Is Seidl's plan optimal for four electrons with a softened Coulomb repulsion?

On a continuous line, the unit cells from x = 0 to 10 have constant densities ρ = A 0.95, B 0.85, C 0.65, D 0.45, E 0.35, F 0.25, G 0.2, H 0.15, J 0.1, K 0.05. Pairs at distance d repel with w = 1/√(d² + 6.25). V is the least mean repulsion of any plan, a joint distribution of the 4 positions with density ρ.

Bounds on V are rounded outwards (lower ones down, upper ones up), and percentages come from the printed numbers. Numbers after “at least” are rounded down, and those after “within” up, as is the constant κ.

With ∫xρ = 11.65 and ∫x²ρ ≈ 55.333, the mean d² of a pair is at most (2/3)(55.333 − 135.723/4) ≈ 14.27, which would need a fixed centre of mass. As w is falling and convex in d², V ≥ 1.324.

The running totals of ρ are 0.95, 1.8, 2.45, 2.9, 3.25, 3.5, 3.7, 3.85, 3.95, 4. Seidl's plan puts particles where they reach t, t + 1, t + 2 and t + 3, for t uniform in (0, 1), moving linearly through
t | positions | repulsion, at the unrounded positions
0 | 0, 1.06, 2.31, 4.29 | 1.780
0.25 | 0.26, 1.35, 2.69, 5 | 1.713
0.45 | 0.47, 1.59, 3, 5.8 | 1.636
0.5 | 0.53, 1.65, 3.11, 6 | 1.615
0.7 | 0.74, 1.88, 3.56, 7 | 1.520
0.8 | 0.84, 2, 3.78, 7.67 | 1.464
0.85 | 0.89, 2.08, 3.89, 8 | 1.438
0.9 | 0.95, 2.15, 4, 8.5 | 1.402
0.95 | 1, 2.23, 4.14, 9 | 1.367
1 | 1.06, 2.31, 4.29, 10 | 1.308
Integrating over t gives V ≤ 1.594557. The plan would be optimal if w were convex in d, but w is concave below d ≈ 1.77. The tangent at d = 3.19 stays under w down to 0, and using it on that stretch makes w convex and gives V ≥ 1.556195. The two differ because neighbours come within 1.06.

A plan on cell centres becomes a continuous one, with the same distances, when all particles slide together across their cells. This one gives V ≤ 1.607:
probability | cells | d | repulsion, rounded
0.2 | ABCE | 1, 2, 4, 1, 3, 2 | 0.3714 + 0.3123 + 0.2120 + 0.3714 + 0.2561 + 0.3123 = 1.8355
0.05 | ABCF | 1, 2, 5, 1, 4, 3 | 0.3714 + 0.3123 + 0.1789 + 0.3714 + 0.2120 + 0.2561 = 1.7021
0.2 | ABDG | 1, 3, 6, 2, 5, 3 | 0.3714 + 0.2561 + 0.1538 + 0.3123 + 0.1789 + 0.2561 = 1.5286
0.15 | ABDH | 1, 3, 7, 2, 6, 4 | 0.3714 + 0.2561 + 0.1345 + 0.3123 + 0.1538 + 0.2120 = 1.4401
0.1 | ABDJ | 1, 3, 8, 2, 7, 5 | 0.3714 + 0.2561 + 0.1193 + 0.3123 + 0.1345 + 0.1789 = 1.3725
0.05 | ABEE | 1, 4, 4, 3, 3, 0 | 0.3714 + 0.2120 + 0.2120 + 0.2561 + 0.2561 + 0.4000 = 1.7076
0.2 | ACCF | 2, 2, 5, 0, 3, 3 | 0.3123 + 0.3123 + 0.1789 + 0.4000 + 0.2561 + 0.2561 = 1.7157
0.05 | BBEK | 0, 3, 8, 3, 8, 5 | 0.4000 + 0.2561 + 0.1193 + 0.2561 + 0.1193 + 0.1789 = 1.3297

For a lower bound, take any plan and round each coordinate up or down at random, independently and without bias, to a mesh of spacing h. That adds a variance of h²/6 on average, so if w″ ≤ κ the repulsion rises by at most κh²/6 for each pair, or κh² in all. Here w″ peaks at d² = 9.375, and κ = 0.013 suffices. Whatever the plan, each cell's weight goes equally to its ends, giving node occupations m. So for any potential u on the nodes, the rounded plan costs at least the mesh bound, Σmu + min(repulsion − Σu), minimized over all their configurations. For h = 1, with an optimal u rounded:
x = 0, 1, 2, 3, 4, 5, 6, 7, 8, 9, 10: m = 0.475, 0.9, 0.75, 0.55, 0.4, 0.3, 0.225, 0.175, 0.125, 0.075, 0.025; u = 0.478, 0.602, 0.649, 0.617, 0.551, 0.422, 0.299, 0.203, 0.12, 0.053, 0
Rounded down, Σmu is 2.0637 and the minimum is −0.4825, with particles at 1, 2, 4 and 9.

Finer meshes, with upper bounds from sliding plans across cells of side h (the best of which stands for V in gap/V), give
h | nodes | mesh bound | κh², rounded up | V ≥ | V ≤ | gap/V | time
1 | 11 | 1.581 | 0.013 | 1.568 | 1.607 | 2.4% | 0.02 s
1/2 | 21 | 1.5894 | 0.0033 | 1.5861 | 1.5953 | 0.58% | 0.03 s
1/4 | 41 | 1.59129 | 0.00082 | 1.59047 | 1.59274 | 0.14% | 0.2 s
1/8 | 81 | 1.59177 | 0.00021 | 1.59156 | 1.59216 | 0.038% | 2 s
1/16 | 161 | 1.591915 | 0.000051 | 1.591864 | 1.591991 | 0.0080% | 17 s

In the finest mesh plan, particles can coincide, and the centre of mass has variance 0.33, against 0.45 in Seidl's. A particle's mean distance to its nearest neighbour, by its cell, is (uncertified)
cell | A | B | C | D | E | F | G | H | J | K
Seidl's plan | 1.12 | 1.12 | 1.29 | 1.64 | 2.08 | 2.61 | 3.17 | 3.78 | 4.49 | 5.29
mesh plan | 1.18 | 0.86 | 0.79 | 1.95 | 1.87 | 2.87 | 3.19 | 3.80 | 4.52 | 5.31

The best of these bounds are 1.591864 ≤ V ≤ 1.591991, so Seidl's plan is too high by at least 0.16%. Changing the range in w = 1/√(d² + s), and taking the better of the mesh h = 1/8 and the bounds from Seidl's plan:
s | V ≥ | V ≤ | Seidl's plan | which is
1 | 2.2910 | 2.2936 | 2.2936 | within 0.12%, but not proved optimal
2.25 | 2.0196 | 2.0210 | 2.0210 | within 0.070%, but not proved optimal
16 | 1.18506 | 1.18527 | 1.19006 | too high by at least 0.40%
56.25 | 0.72721 | 0.72727 | 0.73013 | too high by at least 0.39%